Necessary and sufficient conditions for the finite-range well (1 − √r)²/r^(3/2) to bind

In the continuum in three dimensions, H = −∇² − g v(r) (ħ = 1, mass ½), with v(r) = (1 − √r)²/r^(3/2) for r < 1 and v = 0 beyond. For angular momenta ℓ = 0, 1, 3, 4, 5, 6 and 8, bound the coupling at which the first bound state appears.

Bounds and their coefficients are rounded outwards (lower bounds down, sufficient couplings up). The table of lower bounds and the errors come from the printed numbers.

With t = ln r and λ = ℓ + ½, a sector binds exactly when some w(t), which stands for √r times the radial function, has ∫(w′² + λ²w²) dt < g∫q w² dt, where q = r²v. Hölder's inequality and the sharp Sobolev inequality on the line then require g^p I(p) ≥ C(2λ)^(2p−1), with I(p) = ∫q^p dt and C = p^p Γ(p)²/((p − 1)^(p−1) Γ(2p)) (Glaser–Martin–Grosse–Thirring). p = 1 is Bargmann's condition.

I(1) = ∫₀¹ [1/√r − 2 + √r] dr = 2 − 2 + 2/3 = 2/3 ≈ 0.666667, so g ≥ 3λ
I(5/4) ≈ 0.363229, so g ≥ 5.7972λ^(6/5)
I(3/2) ≈ 0.203175, so g ≥ 7.3892λ^(4/3)
I(2) = ∫₀¹ [1 − 4√r + 6r − 4r^(3/2) + r²] dr = 1 − 8/3 + 3 − 8/5 + 1/3 = 1/15 ≈ 0.0666667, so g ≥ 8.9442λ^(3/2)
I(3) = ∫₀¹ [√r − 6r + 15r^(3/2) − 20r² + 15r^(5/2) − 6r³ + r^(7/2)] dr = 2/3 − 3 + 6 − 20/3 + 30/7 − 3/2 + 2/9 = 1/126 ≈ 0.00793651, so g ≥ 9.6805λ^(5/3)
I(4) = ∫₀¹ [r − 8r^(3/2) + 28r² − 56r^(5/2) + 70r³ − 56r^(7/2) + 28r⁴ − 8r^(9/2) + r⁵] dr = 1/2 − 16/5 + 28/3 − 16 + 35/2 − 112/9 + 28/5 − 16/11 + 1/6 = 1/990 ≈ 0.00101010, so g ≥ 9.6249λ^(7/4)
I(6) = ∫₀¹ [r² − 12r^(5/2) + 66r³ − 220r^(7/2) + 495r⁴ − 792r^(9/2) + 924r⁵ − 792r^(11/2) + 495r⁶ − 220r^(13/2) + 66r⁷ − 12r^(15/2) + r⁸] dr = 1/3 − 24/7 + 33/2 − 440/9 + 99 − 144 + 154 − 1584/13 + 495/7 − 88/3 + 33/4 − 24/17 + 1/9 = 1/55692 ≈ 0.0000179559, so g ≥ 9.2200λ^(11/6)
p → ∞ is Hardy's bound. q peaks at r ≈ 0.111, where dq/dr = 1/(2√r) − 2 + 3√r/2 vanishes, and q ≤ 4/27 gives g ≥ 27λ²/4.

The resulting lower bounds on g are:
ℓ | p = 1 | 5/4 | 3/2 | 2 | 3 | 4 | 6 | ∞
0 | 1.50 | 2.52 | 2.93 | 3.162 | 3.04 | 2.86 | 2.58 | 1.68
1 | 4.50 | 9.43 | 12.6 | 16.4 | 19.02 | 19.56 | 19.38 | 15.1
3 | 10.5 | 26.0 | 39.2 | 58.5 | 78.1 | 86.2 | 91.6 | 82.6
4 | 13.5 | 35.2 | 54.8 | 85.3 | 118 | 133 | 145.3 | 136
5 | 16.5 | 44.8 | 71.7 | 115 | 165 | 190 | 209 | 204
6 | 19.5 | 54.7 | 89.6 | 148 | 219 | 254 | 285 | 285
8 | 25.5 | 75.5 | 128 | 221 | 342 | 407 | 466 | 487

As v never rises, the s wave also needs √g ∫√v dr ≥ π/2 (Calogero–Cohn), and ∫√v dr ≈ 2.66667 gives g ≥ 0.34.

Any trial w gives a sufficient coupling, the left side's integral over the right's. Calogero's has a kink at r = R, and the Sobolev optimizers are smooth.
ℓ = 0: √min(r/R, R/r) with R = 0.078 gives 1/0.23394, or 4.28. sech(ln(r/0.061)/2) gives (4/3)/0.410637, or 3.247.
ℓ = 1: min(r/R, R/r)^(3/2) with R = 0.1 gives 3/0.094884, or 31.7. sech³(ln(r/0.082)/2) gives (192/35)/0.276949, or 19.808.
ℓ = 3: min(r/R, R/r)^(7/2) with R = 0.11 gives 7/0.042005, or 166.7. sech⁸(7 ln(r/0.095)/16) gives (229376/12155)/0.202435, or 93.220.
ℓ = 4: min(r/R, R/r)^(9/2) with R = 0.11 gives 9/0.032770, or 275. sech⁸(9 ln(r/0.1)/16) gives (294912/12155)/0.161294, or 150.43.
ℓ = 5: min(r/R, R/r)^(11/2) with R = 0.11 gives 11/0.026853, or 410. sech⁸(11 ln(r/0.1)/16) gives (32768/1105)/0.133603, or 222.0.
ℓ = 6: min(r/R, R/r)^(13/2) with R = 0.11 gives 13/0.022741, or 572. sech⁸(13 ln(r/0.11)/16) gives (32768/935)/0.113875, or 307.8.
ℓ = 8: min(r/R, R/r)^(17/2) with R = 0.12 gives 17/0.017385, or 978. sech⁸(17 ln(r/0.11)/16) gives (32768/715)/0.0877756, or 522.2.

A validated node count gives the true thresholds, and relative errors are measured from the middle of its interval. The table has them for the better upper bound and for the best finite p above. Its last columns share out the latter's loss, unless that is negligible, between the two inequalities, in the true state (uncertified).
ℓ | between | upper bound's error | p | its error | Hölder's share | Sobolev's
0 | 3.2298 and 3.2299 | 0.53% | 2 | 2.1% | 80% | 20%
1 | 19.7428 and 19.7429 | 0.33% | 4 | 0.93% | 73% | 27%
3 | 93.1238 and 93.1239 | 0.10% | 6 | 1.6% | 58% | 42%
4 | 150.051 and 150.052 | 0.25% | 6 | 3.2% | 55% | 45%
5 | 220.47 and 220.48 | 0.69% | 6 | 5.2% | 54% | 46%
6 | 304.40 and 304.41 | 1.1% | 6 | 6.4% | 54% | 46%
8 | 512.74 and 512.75 | 1.8% | 6 | 9.1% | 54% | 46%